First hole band in a continuum model of twisted bilayer MoS₂ at 1.5°

Take a moiré period of 12.1 nm and a mass of 0.55 mₑ, rounded so that a wave p = (h, j), in reciprocal vectors 60° apart, costs 25|p|² = 25(h² + hj + j²) meV. Summing over g = (1, 0), (−1, 1), (0, −1), and with illustrative couplings, one valley's holes see −42 Σ cos(g·r + 90°) in layer 1 and −42 Σ cos(g·r − 90°) in layer 2. Tunnelling out of layer 2 multiplies by −24 Σ exp(iq·r), over q = (−1/3, −1/3), (2/3, −1/3), (−1/3, 2/3). Bloch vector k has p = k + G + K in layer 1 and k + G − K in layer 2, with K = (1/3, 1/3). G is any reciprocal vector. With bands E₁(k) ≤ E₂(k) ≤ …, bound the first one's width W and the gap Δ = min E₂ − max E₁, and test whether the band is topological.

Bounds not marked as approximate are rounded outwards (lower ones down, upper ones up), scaled squared distances up and margins down. Percentages and bounds on W and Δ come from the printed numbers.

The potential is at least −109.2 and the tunnelling at most 72 in norm, so H ≥ 25|p|² − 181.2. Using that on the waves beyond a cutoff, in the Schur complement, gives a lower matrix to set against Ritz's. At Γ and ±K, combine each wave with its turns by 120°, which takes (1, 0) to (−1, 1), and by 240°, weighted by 1, ωᵐ and ω²ᵐ, with ω = exp(2πi/3). H conserves this rotation index m, and the waves with |p|² ≤ 1/3 give these small matrices:

k | m | layer: diagonal entry | size of coupling | lowest level ≤ | with more waves
Γ | 0 | 1: 25/3 − 42 cos 90° = 25/3; 2: 25/3 − 42 cos 90° = 25/3 | 48 | −39.666 | [−50.849, −50.848]
Γ | 1 | 1: 25/3 − 42 cos 210° ≈ 44.7064; 2: 25/3 − 42 cos 210° ≈ 44.7064 | 24 | 20.707 | [−38.033, −38.032]
Γ | 2 | 1: 25/3 − 42 cos 330° ≈ −28.0397; 2: 25/3 − 42 cos 330° ≈ −28.0397 | 24 | −52.039 | [−65.100, −65.099]
K | 0 | 1: 25/3 − 42 cos 90° = 25/3; 2: 0 | 24√3 | −37.610 | [−64.400, −64.399]
K | 1 | 1: 25/3 − 42 cos 330° ≈ −28.0397 | – | −28.039 | [−63.517, −63.516]
K | 2 | 1: 25/3 − 42 cos 210° ≈ 44.7064 | – | 44.707 | [−36.211, −36.210]

Inversion with the layers swapped gives −K the levels of K, with the same m. In the whole zone |k| ≤ 1/√3, and one lower matrix serves for all levels below −60 if the omitted waves lie higher:

waves | omitted waves at least | upper − lower for E₁ and E₂ at the corners
24 | 25(√(13/3) − 1/√3)² − 181.2 ≈ −125 | no bound
42 | 25(√(19/3) − 1/√3)² − 181.2 ≈ −87 | no bound
72 | 25(√(31/3) − 1/√3)² − 181.2 ≈ −7 | up to about 0.37
108 | 25(√(49/3) − 1/√3)² − 181.2 ≈ 119 | up to about 0.0042
180 | 25(√(76/3) − 1/√3)² − 181.2 ≈ 315 | up to about 7.9×10⁻⁶

The symmetry k → −k, the rotations and a mirror with complex conjugation leave 1/12 of the zone, a triangle with corners Γ = (0, 0), M = (1/2, 0) and K = (1/3, 1/3). Cut it into cells, and let μ ≤ E₁ be the lower matrix's least eigenvalue. For any point c, μ − 25|k − c|² is concave in k, so its least value at the corners bounds the whole cell. With rounded entries, four triangles give E₁ ≥ −65.460:

corners | μ there | c | 25 × squared distance to c | least difference
Γ, (1/4, 0), (1/12, 1/12) | −65.100, −64.970, −65.062 | (0.11, 0) | 0.303, 0.490, 0.136 | −65.460
(1/12, 1/12), (1/4, 0), (1/6, 1/6) | −65.062, −64.970, −64.912 | (0.15, 0.07) | 0.094, 0.198, 0.281 | −65.193
(1/6, 1/6), M, K | −64.912, −64.662, −64.400 | (0.31, 0.15) | 0.461, 0.753, 0.961 | −65.415
(1/4, 0), M, (1/6, 1/6) | −64.970, −64.662, −64.912 | (0.31, 0.07) | 0.318, 0.693, 0.401 | −65.355

From above, freeze each cell's lowest state at its centre. Its energy is convex in k, so the corners prove E₁ ≤ −63.637, as the two worst cells each keep the better bound that the same test gave on a larger cell, from which they were cut:

corners | frozen state's energy there | bound kept from a larger cell
Γ, (1/4, 0), (1/6, 1/6) | −64.418, −64.762, −64.558 | –
(1/6, 1/6), (1/3, 1/12), K | −64.533, −64.553, −63.551 | −63.637 on (1/6, 1/6), M, K
(1/4, 0), M, (1/6, 1/6) | −64.761, −63.838, −64.537 | –
(1/3, 1/12), M, K | −64.503, −64.299, −63.626 | −63.637 on (1/6, 1/6), M, K

E₂ is bounded from below like E₁, after adding to the lower matrix a large multiple of the projector on the centre's lowest state, which has rank one. Conversely, E₁ ≤ −65.09968 at Γ, E₁ ≥ −64.39968 at K and E₂ ≤ −63.51616 at K, so Δ ≤ 0.88352 and W ≥ 0.70000. The slack is the distance to that, as a share of it. Now bisect the worst cell repeatedly, each half keeping its parent's bound if that is better. Here the corner values and distances aren't rounded.

triangles, at most | min E₁ ≥ | max E₁ ≤ | min E₂ ≥ | W ≤ | slack | time
4 | −65.428 | −63.637 | −64.039 | 1.791 | 156% | 0.8 s
16 | −65.121 | −64.361 | −63.538 | 0.760 | 8.6% | 3.4 s
64 | −65.09970 | −64.39966 | −63.51617 | 0.70004 | 0.0057% | 15 s

So 0.70000 ≤ W ≤ 0.70004 and 0.88349 ≤ Δ ≤ 0.88352 meV. The band is isolated, with Δ/W ≥ 1.2, and has m = 2, 0 and 0 at Γ, K and −K. Up to sign, their sum is the Chern number modulo 3, so it isn't zero.

As the bias (half of which is added to layer 1, and half taken from the last layer) varies from its 0 meV, these are the lowest state's m and the least margin by which it lies below the next:

bias | Γ | K | −K
0 | 2, by 3.3 | 0, by 0.88 | 0, by 0.88
5 | 2, by 5.7 | 0, by 5.4 | 1, by 3.5
15 | 2, by 14 | 0, by 14 | 1, by 11
40 | 2, by 27 | 0, by 31 | 1, by 25
80 | 2, by 34 | 0, by 39 | 1, by 33

So bands 1 and 2 touch at −K between 0 and 5.